A moment hierarchy for spins 3/2 on a polyhedron of 16 triangles and 6 quadrilaterals

All 16 sites have spin s = 3/2. H = Σ J Sᵢ·Sⱼ over 36 bonds:
J = 1 on the path 1–2–…–16, 1–4, 1–8, 2–4, 2–8, 2–9, 3–10, 3–11, 4–6, 4–7, 5–11, 6–11, 6–14, 7–15, 8–15, 8–16, 9–13, 10–12, 10–13, 11–14, 13–15, 13–16
It has 4.3×10⁹ states and 8 site symmetries. Enclose its ground-state energy E₀.

Bounds are rounded outwards (lower ones down, upper ones up). Gaps and percentages come from the printed bounds.

Luttinger–Tisza. As a matrix, J + diag(μ) ⪰ 0 for μ = 2.54 on {1,5,12,16}, 1.61 on {2,6,10,15}, 3.3 on {3,7,9,14} and 2.79 on {4,8,11,13}. Then H + ½Σ μSᵢ² is a sum of squares, and E₀ ≥ −½Σ μ s(s+1) = −½(4×2.54×3.75 + 4×1.61×3.75 + 4×3.3×3.75 + 4×2.79×3.75) ≥ −76.800. With s² instead, unentangled states have ⟨H⟩ ≥ −46.080.

Or split H into solvable pieces and their symmetry images, and add up the minima. S(A) sums the spins on the sites A:
  S₁·S(2,4,8) ≥ −(3/2)×(9/2 + 1) = −8.25; likewise S₅·S(4,6,11), S₁₂·S(10,11,13) and S₁₆·S(8,13,15)
  0.5 S(2,3,4)² ≥ 0.5×(1/2)×(3/2) = 0.375 [8 images]
Subtract the squares' s(s+1) terms, 12×3.75 = 45. So E₀ ≥ −4×8.25 + 8×0.375 − 45 = −75. Luttinger–Tisza's optimum would make S₁·S(2,4,8) ≈ −9.5, below its minimum.

From above, couple spins of sizes a and b to c (a ⊗ b → c), step by step. In a coupled state Sᵢ acts as gᵢS(A) (projection theorem), with g = 1 at first. Joining A to B adds the energy K times the product S(A)·S(B), where K = Σ J gᵢgⱼ over the bonds between them:
  Align S(1,3,9,12) to 6: g = 1/4.
  Align S(2,10) to 3: g = 1/2.
  Align S(4,8,11,13) to 6: g = 1/4.
  Align S(7,14,16) to 9/2: g = 1/3.
  S(7,14,16) with S₁₅, 9/2 ⊗ 3/2 → 3: product (12 − 24.75 − 3.75)/2 = −8.25, K = 3×1×(1/3) = 1, energy −8.25; g scales by (24.75 − 8.25)/12 = 11/8 and −3/8.
  S₅ with S(7,14,15,16), 3/2 ⊗ 3 → 9/2: product (24.75 − 3.75 − 12)/2 = 4.5, K = 0, energy 0; g scales by (3.75 + 4.5)/24.75 = 1/3 and 2/3.
  S(5,7,14,15,16) with S₆, 9/2 ⊗ 3/2 → 3: product (12 − 24.75 − 3.75)/2 = −8.25, K = 1×(1/3) + 2×1×(11/36) = 17/18, energy −187/24; g scales by (24.75 − 8.25)/12 = 11/8 and −3/8.
  S(1,3,9,12) with S(2,10), 6 ⊗ 3 → 3: product (12 − 42 − 12)/2 = −21, K = 6×1×(1/4)×(1/2) = 0.75, energy −15.75; g scales by (42 − 21)/12 = 7/4 and −3/4.
  S(4,8,11,13) with S(5,6,7,14,15,16), 6 ⊗ 3 → 3: product (12 − 42 − 12)/2 = −21, K = 2×1×(1/4)×(11/24) + 2×1×(−3/8)×(1/4) + 6×1×(1/4)×(121/288) + 2×1×(−11/32)×(1/4) = 0.5, energy −10.5; g scales by (42 − 21)/12 = 7/4 and −3/4.
  S(1,2,3,9,10,12) with S(4…8,11,13,14,15,16), 3 ⊗ 3 → 0: product (0 − 12 − 12)/2 = −12, K = 8×1×(7/16)×(7/16) + 4×1×(−3/8)×(7/16) = 0.875, energy −10.5.
So E₀ ≤ −8.25 − 187/24 − 15.75 − 2×10.5 = −1267/24, with S = 0.

Matrix-product states of spin 0 keeping 10, 30, 100 and 300 multiplets (30 s) certify E₀ ≤ −54.220, −55.329, −55.655 and −55.690. From below, minimize ⟨H⟩ over moments that obey ⟨O†O⟩ ≥ 0 for O in a growing span of operators, and two commutator conditions that any ground state meets. Quadratics are Sᵢ·Sⱼ, Sᵢ×Sⱼ and the symmetric traceless tensors SᵢᵃSⱼᵇ (also with i = j). Gaps are relative to the best trial energy, −55.690:
  the identity and the 16 spins, which is Luttinger–Tisza with the best μ (23 moments, <0.1 s): E₀ ≥ −76.744, gap 38%
  + quadratics on the 36 bonds (326 moments, 0.1 s): E₀ ≥ −58.115, gap 4.4%
  + quadratics on 96 pairs within distance 2 (991 moments, 1 s): E₀ ≥ −57.148, gap 2.6%
  + quadratics on all 120 pairs (1031 moments, 2 s): E₀ ≥ −56.862, gap 2.1%
  + ⟨[H, Sᵢ·Sⱼ×Sₖ]⟩ = 0 (1031 moments, 2 s): E₀ ≥ −56.816, gap 2.0%
  + ⟨[O†, [H, O]]⟩ ≥ 0 (1031 moments, 8 s): E₀ ≥ −56.694, gap 1.8%
So −3.5434 ≤ E₀/16 ≤ −3.4806. Entanglement gains at least −46.08 + 55.69 = 9.61, and the enclosure's width, 1.004, is 10% of that.

The quadratics gain 19.882 in reaching −56.862. That bound falls to −59.023 (11% of the gain lost) without Sᵢ·Sⱼ, falls to −69.145 (62% of the gain lost) without Sᵢ×Sⱼ and falls to −56.873 (under 1% of the gain lost) without the tensors.

Uncertified mean ⟨Sᵢ·Sⱼ⟩ in the last relaxation (trial state in brackets), for 54 of the 120 pairs:
  distance 1: −2.08 (−2.65) on 4 pairs like 1–2, −2.41 (−2.55) on 8 pairs like 1–4, −2.40 (−2.65) on 8 pairs like 2–3, 0.80 (1.87) on 8 pairs like 2–4, −2.03 (−2.31) on 8 pairs like 3–4
  distance 2: 2.02 (2.06) on 8 pairs like 1–3, 1.68 (1.76) on 4 pairs like 1–5
  distance 3: −1.63 (−2.05) on 4 pairs like 1–10
  distance 4: 1.90 (1.88) on 2 pairs like 1–12
The pieces' gap of 35% arises as the trial state's unrounded correlations give S₁·S(2,4,8) ≈ −7.75 against −8.25 and 0.5 S(2,3,4)² ≈ 2.5 against 0.375.

With ⟨H⟩ at most the trial energy, quadratics and commutators certify that in any ground state ⟨Sᵢ·Sⱼ⟩, averaged over the 8 pairs like 2–4, is in [−0.36, 1.97], which leaves its sign open. Likewise S(S+1) ≤ 18.5, so the total spin is at most 3.